Levels of a power-law potential in two dimensions, bounded by its classical partition function

In the continuum in two dimensions, H = −∇² + V(r) (ħ = 1, mass ½), with V(r) = √r. Bound the lowest level E for |m| = 0, 1, 2, 3, 7, 9 and 10, from integrals of the Boltzmann factor e^(−tV). Errors, in brackets, are relative to the kinetic energy.

Bounds are rounded outwards (lower ones down, upper ones up). Errors come from the printed numbers, unless stated otherwise.

Dividing out r^|m| makes each of these levels a ground state in D = 2 + 2|m| dimensions. There the classical partition function is Z = cJ/t^(D/2), with J = ∫r^(D−1) e^(−tV) dr and c = 2^(1−D)/Γ(D/2). Golden–Thompson gives e^(−tE) ≤ Z for every t (Symanzik's bound). One can instead bound the kinetic energy by the density's entropy (log-Sobolev), and then use Gibbs' variational principle. That raises the bound to E ≥ (D ln(e/2) − ln Z)/t, which is exact for an oscillator. For comparison, Hardy's inequality gives E ≥ min[V + 0.25(D − 2)²/r²]. From above, ψ = e^(−tV/2) has the energy ⟨V⟩ + 0.25t²⟨V′²⟩, where V′ = 0.5/√r. Integrals are enclosed in interval arithmetic, and errors are measured from the middle of a validated node count's interval.

For m = 0, D = 2, c = 1/2, J = 2Γ(4)/t⁴ and 1.5157 < E < 1.5158, with a kinetic energy near 0.303.
- Symanzik, at t = 3.9: J ≈ 0.05187 and ln Z ≈ −5.013, so E ≥ 1.285 (76%).
- Log-Sobolev, at t = 3.4: J ≈ 0.089798, so tE is at least about 0.6137 + 4.3271, and E ≥ 1.453 (21%). Numerically, Gibbs' step causes 87% of the unrounded error.
- The trial state, at t = 2.5: ⟨V⟩ ≈ 1.6000 and ⟨V′²⟩ ≈ 0.260417, so E ≤ 2.007 (162%).

The log-Sobolev bound in the other sectors:
|m| | c | t | J | ln Z | lower
1 | 1/8 | 4.9 | 0.030331 | −8.7535 | 2.036 (12%)
2 | 1/64 | 6.1 | 0.030077 | −13.0877 | 2.447 (8.3%)
3 | 1/768 | 7.2 | 0.050143 | −17.5330 | 2.776 (6.4%)
7 | 1/165150720 | 11 | 7.7891 | −36.0528 | 3.723 (3.6%)
9 | 1/190253629440 | 12 | 2775.7 | −42.8920 | 4.085 (2.9%)
10 | 1/7610145177600 | 13 | 11713 | −48.5065 | 4.250 (2.5%)

The other two lower bounds, the trial state's upper bound, and the true level with its uncertified kinetic energy:
|m| | Hardy | Symanzik | trial state | E between | ⟨T⟩
1 | 1.649 (105%) | 1.801 (68%) | 2.368 (68%) | 2.0862 and 2.0863 | 0.417
2 | 2.176 (63%) | 2.164 (65%) | 2.702 (43%) | 2.4885 and 2.4886 | 0.498
3 | 2.559 (45%) | 2.455 (63%) | 2.988 (31%) | 2.8118 and 2.8119 | 0.562
7 | 3.592 (21%) | 3.294 (61%) | 3.864 (15%) | 3.7496 and 3.7497 | 0.750
9 | 3.972 (17%) | 3.614 (60%) | 4.208 (12%) | 4.1084 and 4.1085 | 0.822
10 | 4.143 (15%) | 3.758 (60%) | 4.365 (11%) | 4.2713 and 4.2714 | 0.854

Hardy beats Symanzik for |m| = 2, 3, 7, 9 and 10, but never beats log-Sobolev here.